Density-matrix conditions for a cuboctahedron in the Hubbard model

The 12 sites have one orbital each, and the 24 bonds are 1–2–3, 4–5, 6–7, 8–9–10, 11–12, 1–3, 1–4, 1–5, 2–6, 2–8, 3–9, 3–10, 4–6, 4–7, 5–10, 5–12, 6–8, 7–11, 7–12, 8–11, 9–11 and 10–12. The Hamiltonian is H = −t Σ hᵢⱼ + U Σ nᵢ↑nᵢ↓, where hᵢⱼ = Σσ (c†ᵢσ cⱼσ + h.c.) hops along a bond. Here t = −1 and U = 12, so energies are in units of |t|.

We bound E₀, the lowest energy of this finite lattice model with 14 electrons and any spin, by minimizing ⟨H⟩ under conditions that every two-electron density matrix obeys. The dual solutions are verified in interval arithmetic.

Bounds are rounded outwards (lower ones down, upper ones up). Gaps, gains and their percentages come from the printed numbers.

The one-electron levels are −2 (five times), 0 (three times), 2 (three times) and 4, so 14 free electrons leave an open shell, with four in the three orbitals at 0. The best determinant found, with Sᶻ = 1, gives E₀ ≤ 16.865 and a Lanczos vector of spin 0 over 627,264 determinants gives E₀ ≤ 14.442, a correlation energy of 2.423.

Averaged over spin rotations and the 48 permutations of the sites that preserve H, the one- and two-electron density matrices have 163 distinct entries, which fix ⟨H⟩ and are tied by ⟨Σnᵢ⟩ = 14 and ⟨c†c(Σnᵢ − 14)⟩ = 0. Condition D asks for ⟨A†A⟩ ≥ 0 for every combination A of products cc, which gives blocks of 78 singlet and 66 triplet pairs. Alone, it lets all 91 electron pairs take the ground state of two electrons with the one-body terms divided by 13. That energy is at least −0.3077 for a singlet and −0.3077 for a triplet, so E₀ ≥ 91×(−0.3077) = −28.0007. This puts 3.69 electrons in one orbital.

Q does the same for c†c†, and G for c†c less a constant, with 144 charge and 144 spin operators. T1 and T2 ask for ⟨A†A + AA†⟩ ≥ 0 with A made of ccc or of c†cc, in which three-electron terms cancel. Here their terms lie on at most two sites or on one of the 56 connected triples. Symmetry splits the blocks further.

conditions | largest block | seconds | E₀ ≥ | gap/correlation energy
DQ | 18 | 0.2 | 7.331 | 293%
DG | 24 | 0.5 | 7.632 | 281%
DQG | 24 | 0.4 | 11.388 | 126%
DQG + T1 | 35 | 0.6 | 11.971 | 102%
DQG + T2 terms within a bond | 24 | 0.5 | 11.421 | 125%
DQG + T2 terms on any two sites | 66 | 0.7 | 11.901 | 105%
DQG + T1 + T2 | 108 | 3.5 | 12.459 | 82%

The optima found violate the missing conditions by these lowest eigenvalues, for A with a unit vector of coefficients over distinct products of spin orbitals.

optimum | Q (singlet, triplet) | G (charge, spin) | T1 (spin ½, 3/2) | T2 (spin ½, 3/2)
D | −2.1, −0.85 | −7.3, −7.1 | −1.8, −0.64 | −5.4, −3.5
DQ | imposed | −0.49, −0.76 | −0.12, −0.064 | −0.64, −0.66
DG | −0.18, −0.073 | imposed | −0.15, −0.023 | −0.21, −0.094
DQG | imposed | imposed | −0.040, −0.010 | −0.080, −0.043
DQG + T1 | imposed | imposed | imposed | −0.046, −0.034

A most violated T2 operator at the DQG optimum has 0%, 75% and 25% of its weight on one, two and three sites. Of the 1.071 that T1 and T2 gain together, T1 alone brings 54% and T2 within bonds 3%. Taking one block out of DQG lowers its unrounded bound by 3.510 for Q's singlets, 0.774 for G's spin block, 0.253 for D's singlets, 0.183 for G's charge block and 0.042 for Q's triplets, and by under 0.001 for D's triplets. Some of the uncertified optimal moments compare with the symmetry-averaged trial state's as follows.

moment | DQ | DQG | all five | trial state
⟨n₁↑n₁↓⟩ | 0.171 | 0.178 | 0.184 | 0.188
⟨h₁₂⟩ | −0.719 | −0.595 | −0.587 | −0.529
⟨S₁·S₂⟩ | −0.347 | −0.163 | −0.162 | −0.154
natural occupation 6 | 1.380 | 1.261 | 1.249 | 1.196
natural occupation 7 | 1.380 | 1.261 | 1.249 | 1.196
natural occupation 8 | 1.380 | 1.261 | 1.249 | 1.196
natural occupation 9 | 0.138 | 0.395 | 0.391 | 0.503

As the electron number N varies, the first three rungs give these lower bounds.

N | best determinant | trial spin | E₀ ≤ | DQ | DG | DQG | last gap/correlation energy
10 | −6.794 | 0 | −9.076 | −15.974 | −11.984 | −11.801 | 119%
11 | −4.922 | 1/2 | −6.534 | −14.588 | −10.166 | −9.945 | 212%
12 | −2.683 | 0 | −3.774 | −10.885 | −6.249 | −6.035 | 207%
13 | 7.053 | 1/2 | 4.651 | −2.945 | 0.126 | 1.596 | 127%
14 | 16.865 | 0 | 14.442 | 7.331 | 7.632 | 11.388 | 126%
15 | 27.811 | 1/2 | 24.686 | 18.401 | 16.250 | 22.031 | 85%
16 | 38.910 | 0 | 34.976 | 30.322 | 25.977 | 33.495 | 38%